Pairing of 25 active electrons in levels of a periodic 6×6 tight-binding lattice: quasi-spin bounds

The model keeps seven levels at ε = 0, 1, 2, 3, 4, 5, 6 (in model units), with room for 1, 4, 4, 4, 10, 4, 4 time-reversed pairs. Of the 25 electrons, one in level 7 stays unpaired (seniority 1), and its fixed energy 6 is left out. With p_j pairs in level j, and S₊ = Σ S_j₊ creating a pair in any state,
H = 2 p₂ + 4 p₃ + 6 p₄ + 8 p₅ + 10 p₆ + 12 p₇ − G S₊S₋, G = 0.5.
Bound the lowest energy E in this sector.

Bounds are rounded outwards (lower ones down, upper ones up), and the terms that go into them to the safe side. Gaps come from the printed numbers, unless stated otherwise.

Blocking leaves Ω = 1, 4, 4, 4, 10, 4, 3 places for 12 pairs. The levels are quasi-spins 1/2, 2, 2, 2, 5, 2, 3/2, with S_j₊S_j₋ = p_j(Ω_j − p_j + 1). The Fermi sea p = (1, 4, 4, 3, 0, 0, 0) gives E ≤ 42 − 0.5·(1·1 + 4·1 + 4·1 + 3·2) = 34.5. The total quasi-spin is ≤ 15, so its Casimir gives S₊S₋ ≤ 12·19 = 228 and E ≥ 42 − 0.5·228 = −72. The state φ that attains 228 fills each level to 2/5, and has energy (2/5)·204 − 114 ≤ −32.4.

Cauchy–Schwarz. With weights w = 0.06, 0.14, 0.14, 0.14, 0.3, 0.12, 0.1 of sum 1, S₊S₋ ≤ Σ S_j₊S_j₋/w_j, so H ≥ Σ f_j(p_j) with convex f_j:
f₁ = −(0.5/0.06) p(2 − p), increments −8.3
f₂ = 2 p − (0.5/0.14) p(5 − p), increments −12.3, −5.1, 2.0, 9.1
f₃ = 4 p − (0.5/0.14) p(5 − p), increments −10.3, −3.1, 4.0, 11.1
f₄ = 6 p − (0.5/0.14) p(5 − p), increments −8.3, −1.1, 6.0, 13.1
f₅ = 8 p − (0.5/0.3) p(11 − p), increments −8.7, −5.3, −2.0, 1.3, …, 21.3
f₆ = 10 p − (0.5/0.12) p(5 − p), increments −6.7, 1.7, 10.0, 18.3
f₇ = 12 p − (0.5/0.1) p(4 − p), increments −3.0, 7.0, 17.0
The 12 smallest increments end at −1.1 (next: 1.3) and give p = (1, 2, 2, 2, 3, 1, 1), so E ≥ −8.34 − 17.43 − 13.43 − 9.43 − 16 − 6.67 − 3 ≥ −74.3.

Pair vibrations (RPA). Close the lowest three levels, with nine pairs and energy 24. Let b = S_j₋/√Ω_j above and S_j₊/√Ω_j below. Then b†b is at most the number of excitations and [b, b†] ≤ 1, so Bogoliubov's sum of squares for true bosons, if stable, still bounds H from below. Give the bosons the coupling 0.07, and bound the other 0.43 of G by the Casimir. The modes solve
1/z + 4/(z − 2) + 4/(z − 4) + 4/(6 − z) + 10/(8 − z) + 4/(10 − z) + 3/(12 − z) = 1/0.07.
At z = 5.1 the left side is at most 0.197 + 1.291 + 3.637 + 4.445 + 3.449 + 0.817 + 0.435 < 1/0.07, so this chemical potential is stable, and the roots below that are ≤ 0.07, 2.32 and 4.8. Their shifts from the closed levels give the zero-point energy, and the three extra pairs count at the chemical potential, so E ≥ 24 + 3·5.1 − (0.07 − 0) − (2.32 − 2) − (4.8 − 4) − 0.43·228 ≥ −60.0.

Two-level pieces. Write H as a sum of six pieces, each with one step of the spectrum and a share of G, so that E is at least the sum of their minima. With q pairs above level k, a piece is tridiagonal in q, for two quasi-spins that Perron–Frobenius makes maximal.
k | piece | quasi-spins | q | lowest ≥
1 | 2 q − 0.015 S₊S₋ | 1/2, 29/2 | 11 to 12 | 18.82
2 | 2 q − 0.095 S₊S₋ | 5/2, 25/2 | 7 to 12 | −3.17
3 | 2 q − 0.12 S₊S₋ | 9/2, 21/2 | 3 to 12 | −12.36
4 | 2 q − 0.13 S₊S₋ | 13/2, 17/2 | 0 to 12 | −17.94
5 | 2 q − 0.095 S₊S₋ | 23/2, 7/2 | 0 to 7 | −17.73
6 | 2 q − 0.045 S₊S₋ | 27/2, 3/2 | 0 to 3 | −9.16
Piece 1 has diagonal (18.85, 20.76) and off-diagonal −0.015·(√216). Shifted by −18.82, its pivots are 0.0300, 0.32 > 0.
Piece 2 has diagonal (0.89, 1.56, 2.61, 4.04, 5.85, 8.04) and off-diagonal −0.095·(√720, √1224, √1440, √1320, √840). Shifted by 3.17, its pivots are 4.06, 3.13, 2.25, 1.43, 0.715, 0.61 > 0.
Piece 6 has diagonal (−8.64, −6.55, −4.28, −1.83) and off-diagonal −0.045·(24, √748, √540). Shifted by 9.16, its pivots are 0.520, 0.367, 0.752, 5.9 > 0.
Summing all six, E ≥ −41.54.

Barta. No off-diagonal element of H is positive, so E is at least the least local energy Hψ/ψ of any ψ > 0. With the amplitude Π x_j^p_j on each placement of the 12 pairs, Hψ/ψ = Σ 2ε_j p_j − G[12 + (Σ p_j/x_j)(Σ (Ω_j − p_j) x_j)]. For x = 1, 0.908, 0.821, 0.7, 0.607, 0.543, 0.486, the five lowest of the 3,924 fillings p and the highest are
(1, 4, 4, 3, 0, 0, 0): 42 − 0.5·(12 + 14.5632·10.4) ≥ −39.73
(0, 0, 0, 0, 5, 4, 3): 116 − 0.5·(12 + 21.777·13.751) ≥ −39.73
(1, 4, 3, 4, 0, 0, 0): 44 − 0.5·(12 + 14.774·10.521) ≥ −39.72
(0, 0, 0, 0, 6, 3, 3): 114 − 0.5·(12 + 21.5824·13.687) ≥ −39.70
(0, 0, 0, 0, 9, 0, 3): 108 − 0.5·(12 + 21·13.495) ≥ −39.70
(0, 0, 4, 4, 0, 1, 3): 86 − 0.5·(12 + 18.601·12.331) ≥ −34.69
So E ≥ −39.73.

The projected BCS state (S₁₊ + 0.87 S₂₊ + 0.76 S₃₊ + 0.66 S₄₊ + 0.58 S₅₊ + 0.51 S₆₊ + 0.45 S₇₊)¹²|blocked⟩/12! has a squared norm of about 2609, the t¹² coefficient of (1 + t) (1 + 0.7569 t)⁴ (1 + 0.5776 t)⁴ (1 + 0.4356 t)⁴ (1 + 0.3364 t)¹⁰ (1 + 0.2601 t)⁴ (1 + 0.2025 t)³. It has ⟨p⟩ ≈ 0.631, 2.24, 1.97, 1.68, 3.56, 1.19, 0.739 and, from unrounded values, Σ 2ε_j⟨p_j⟩ ≤ 71.6073 and ⟨S₊S₋⟩ ≥ 218.2106, so E ≤ 71.6073 − 0.5·218.2106 ≤ −37.498. Barta's least and greatest local energies Hψ/ψ for a converged ψ > 0 (3,924 components, 0.2 s) give −37.502 ≤ E ≤ −37.501, with ⟨p⟩ ≈ 0.631, 2.26, 1.97, 1.68, 3.54, 1.18, 0.737. That upper bound is a gain of 72.001 on the sea, of which this projected state misses 0.0042%.

The column G = 0.5 gives the gap from each lower bound above to −37.501, as a share of that gain. The other two use their own gains, and retuned, unrounded bounds.
method | G = 0.125 | G = 0.5 | G = 2 | time
Casimir | 452% | 48% | 9.9% | <1 ms
Cauchy–Schwarz | 182% | 51% | 34% | 0.2 s
bosons | 201% | 31% | 6.8% | 0.2 s
two-level pieces | 95% | 5.6% | 0.31% | 0.2 s
Barta | 73% | 3.1% | 0.15% | 70 ms